A particle in a convex octagon

The vertices are A(5, 0), B(7, 0), C(9, 1), D(10, 5), E(8, 9), F(5, 10), G(0, 5) and H(0, 2). Bound the lowest eigenvalue λ of the continuum −∇² with hard walls.

Bounds are rounded outwards (lower ones down, upper ones up), and mean energies are rounded up. Gaps and errors come from the printed bounds.

Each side has a linear function d that vanishes on it, and a point's distance from it is d/|∇d|.

side | function | length | value at (5, 4) | length/distance
AB | d₁ = y | 2 | 4 | 1/2
BC | d₂ = 2y + 7 − x | √5 | 10 | 1/2
CD | d₃ = y + 35 − 4x | √17 | 19 | 17/19
DE | d₄ = 25 − 2x − y | 2√5 | 11 | 10/11
EF | d₅ = 35 − x − 3y | √10 | 18 | 5/9
FG | d₆ = x + 5 − y | 5√2 | 6 | 5/3
GH | d₇ = x | 3 | 5 | 3/5
HA | d₈ = 2x + 5y − 10 | √29 | 20 | 29/20

The area is S = 71, the perimeter P = 31.450, and the last column adds up to Q = 7.0760. As 7d₃ + 22d₆ + 3d₈ = 325, the inradius is R ≤ 325/(7√17 + 22√2 + 3√29) ≤ 4.270. With j = 2.4048255… the first zero of J₀, the classical inequalities for convex regions give:

name | inequality | bound
Hersch | λ ≥ (π/2R)² | 0.1353
Makai | λ ≥ (πP/4S)² | 0.1210
Faber–Krahn | λ ≥ πj²/S | 0.2558
Pólya–Szegő | λ ≤ j²Q/2S | 0.2882
Pólya | λ ≤ (πP/2S)² | 0.4842

Next, |∇ψ|² = (1/4)(∂xψ)² + (3/16)(∂xψ + 2∂yψ)² + (1/16)(3∂xψ − 2∂yψ)². The longest chords in these directions are 10×(1, 0) (between G and D), (17/4)×(1, 2) (between E and (15/4, 1/2)) and (13/5)×(3, −2) (between C and (6/5, 31/5)). On a chord t×v, the squared derivative along v costs at least π²/t², so λ ≥ π²(1/400 + 3/289 + 25/2704) ≥ 0.2183.

Barta's bound is the infimum of −∇²φ/φ for a positive φ. With φ = d₂^0.3 d₃^0.6 d₄^0.5 d₅^0.6 d₆^0.7 d₇^0.4 d₈^0.9 that ratio is

1.05/d₂² + 4.08/d₃² + 1.25/d₄² + 2.4/d₅² + 0.42/d₆² + 0.24/d₇² + 2.61/d₈² − 2.16/(d₂d₃) + 1.8/(d₂d₅) + 1.26/(d₂d₆) + 0.24/(d₂d₇) − 4.32/(d₂d₈) − 4.2/(d₃d₄) − 0.72/(d₃d₅) + 4.2/(d₃d₆) + 1.92/(d₃d₇) + 3.24/(d₃d₈) − 3/(d₄d₅) + 0.7/(d₄d₆) + 0.8/(d₄d₇) + 8.1/(d₄d₈) − 1.68/(d₅d₆) + 0.48/(d₅d₇) + 18.36/(d₅d₈) − 0.56/(d₆d₇) + 3.78/(d₆d₈) − 1.44/(d₇d₈).

Exact Bernstein coefficients on 10 triangles show it to be at least 0.194. At (5.7, 4.7), where d = (4.7, 10.7, 16.9, 8.9, 15.2, 6, 5.7, 24.9), it is 0.1953. This bound is below Faber–Krahn's.

Crouzeix–Raviart elements prove λ₂ ≥ 0.636, so Temple's bound is mean − variance/(0.636 − mean). The trial states are d₁d₂d₃d₄d₅d₆d₇d₈ times a polynomial. The mean energy and variance below belong to the polynomial that is best for Temple, and Rayleigh's upper bound has its own.

degree | terms | mean | variance | Temple | Rayleigh | gap/Rayleigh | time
0 | 1 | 0.3297 | 0.04736 | 0.1750 | 0.3297 | 47% | 10 ms
1 | 3 | 0.32044 | 0.04492 | 0.1780 | 0.3047 | 42% | 10 ms
2 | 6 | 0.3068 | 0.0403 | 0.1843 | 0.2841 | 35% | 10 ms
4 | 15 | 0.30931 | 0.0323 | 0.2104 | 0.2740 | 23% | 20 ms
6 | 28 | 0.3075 | 0.02702 | 0.2252 | 0.2707 | 17% | 40 ms
8 | 45 | 0.305941 | 0.02434 | 0.2321 | 0.2694 | 14% | 70 ms

Lehmann–Goerisch with 1021 quintic finite-element functions gives 0.2683323 ≤ λ ≤ 0.2683329. Measured from the latter, Temple's error at degree 8 is about 34 times Rayleigh's. At A, with 158.2°, ψ grows as r^1.14, but these polynomials as r².